19 free fermions in a floor plan of six rectangles

· · A · ·
B C D E F

The lettered columns are 2, 1, 2, 1 and 3 wide, and the rows, from the top, 1 and 2 high. Spinless fermions fill the lowest 19 levels λₙ of the continuum −∇² in their union, which has hard walls. Bound each level and the total energy. Which particle numbers close a shell?

Bounds, including those on the gaps between levels, are rounded outwards (lower ones down, upper ones up). Gaps and percentages come from the printed bounds.

With area 20, the Li–Yau bound on the sum is 2π×19²/20 ≥ 113.4. Cutting the region into rectangles, and freeing each side that isn't entirely wall, lowers every level. A rectangle's levels are π² times the sum of (half-waves/length)² along x and y:

piece | size | hard on | levels/π²
AD | 2×3 | bottom, top | 0 + (1/3)² = 1/9; (1/2)² + (1/3)² = 13/36; 0 + (2/3)² = 4/9; (1/2)² + (2/3)² = 25/36; 0 + 1 = 1; 1 + (1/3)² = 10/9; (1/2)² + 1 = 5/4; too high: 1 + (2/3)² = 13/9
BC | 3×2 | left, bottom, top | (1/6)² + (1/2)² = 5/18; (1/2)² + (1/2)² = 1/2; (5/6)² + (1/2)² = 17/18; (1/6)² + 1 = 37/36; (1/2)² + 1 = 5/4; too high: (7/6)² + (1/2)² = 29/18
EF | 4×2 | right, bottom, top | (1/8)² + (1/2)² = 17/64; (3/8)² + (1/2)² = 25/64; (5/8)² + (1/2)² = 41/64; (1/8)² + 1 = 65/64; (7/8)² + (1/2)² = 65/64; (3/8)² + 1 = 73/64; (5/8)² + 1 = 89/64; too high: (9/8)² + (1/2)² = 97/64

Hard partitions raise every level:

piece | size | levels/π²
A | 2×1 | (1/2)² + 1 = 5/4; too high: 1 + 1 = 2
BCDEF | 9×2 | (1/9)² + (1/2)² = 85/324; (2/9)² + (1/2)² = 97/324; (1/3)² + (1/2)² = 13/36; (4/9)² + (1/2)² = 145/324; (5/9)² + (1/2)² = 181/324; (2/3)² + (1/2)² = 25/36; (7/9)² + (1/2)² = 277/324; (1/9)² + 1 = 82/81; (8/9)² + (1/2)² = 337/324; (2/9)² + 1 = 85/81; (1/3)² + 1 = 10/9; (4/9)² + 1 = 97/81; 1 + (1/2)² = 5/4; (5/9)² + 1 = 106/81; (2/3)² + 1 = 13/9; (10/9)² + (1/2)² = 481/324; (7/9)² + 1 = 130/81; (11/9)² + (1/2)² = 565/324; too high: (8/9)² + 1 = 145/81

Crouzeix–Raviart levels μₙ on triangles of diameter at most h give 1/λₙ ≤ 1/μₙ + (0.1893h)² (Liu). This proves λ₂₂ ≥ 18.8, which lets the Lehmann–Goerisch method turn 21 piecewise polynomial Ritz functions into lower bounds. Level by level, there are four lower bounds and two upper ones:

n | ≥ cut | ≥ enclosing 9×3 box | ≥ Liu | ≥ Lehmann | ≤ Ritz | ≤ partitioned
1 | 1.09 | 1.21 | 2.08 | 2.09998 | 2.10000 | 2.59
2 | 2.62 | 1.58 | 2.89 | 2.90561 | 2.90563 | 2.96
3 | 2.74 | 2.19 | 3.33 | 3.34633 | 3.34634 | 3.57
4 | 3.56 | 3.04 | 4.22 | 4.24469 | 4.24471 | 4.42
5 | 3.85 | 4.14 | 5.19 | 5.22363 | 5.22365 | 5.52
6 | 4.38 | 4.50 | 5.93 | 5.98079 | 5.98081 | 6.86
7 | 4.93 | 4.87 | 6.91 | 6.97756 | 6.97758 | 8.44
8 | 6.32 | 5.48 | 8.15 | 8.23776 | 8.23778 | 10.00
9 | 6.85 | 5.48 | 9.87 | 10.00777 | 10.00789 | 10.27
10 | 9.32 | 6.33 | 10.05 | 10.17591 | 10.17600 | 10.36
11 | 9.86 | 7.06 | 10.21 | 10.32351 | 10.32358 | 10.97
12 | 10.02 | 7.43 | 10.77 | 10.90042 | 10.90050 | 11.82
13 | 10.02 | 8.77 | 11.22 | 11.35823 | 11.35832 | 12.34
14 | 10.14 | 8.89 | 11.98 | 12.12218 | 12.12229 | 12.34
15 | 10.96 | 9.99 | 12.43 | 12.59493 | 12.59506 | 12.92
16 | 11.25 | 10.35 | 13.53 | 13.73569 | 13.73607 | 14.26
17 | 12.33 | 10.35 | 14.24 | 14.45761 | 14.45792 | 14.66
18 | 12.33 | 10.96 | 14.45 | 14.66752 | 14.66791 | 15.85
19 | 13.72 | 10.96 | 16.11 | 16.37729 | 16.37842 | 17.22

Below, bracketing sums the cut and partitioned columns, and the finer Liu row and the last row sum theirs. The other rows are separate runs. Rows with a polynomial degree use Lehmann–Goerisch and Ritz, on meshes that are plain or graded towards the re-entrant corners. Liu's totals are compared with the last upper bound.

method | size | total ≥ | total ≤ | gap/upper | time
bracketing | 3 and 2 pieces | 146 | 188 | 22% | –
Liu, h = 0.56 | 418 edges | 148.1 | – | 16% | 60 ms
Liu, h = 0.14 | 7000 edges | 173.5 | – | 1.3% | 0.9 s
degree 2 | 123 functions | no bound, as Ritz value 21 is 19.33 | 185.2 | – | 9 ms
degree 3 | 295 functions | 173.2 | 176.7 | 2.0% | 20 ms
degree 3, graded | 499 functions | 174.3 | 176.3 | 1.1% | 40 ms
degree 5, graded | 2021 functions | 175.7374 | 175.7405 | 0.0018% | 0.1 s

With λ₂₀ ≥ 17.26160, the lower bounds' mean spacing is 0.798. The widest proved gaps follow eight particles (at least 1.76, or 2.2 spacings), 18 particles (at least 1.70, or 2.1 spacings) and seven particles (at least 1.26, or 1.6 spacings). Even the narrowest, after ten particles, is at least 0.14, so all 19 levels are simple.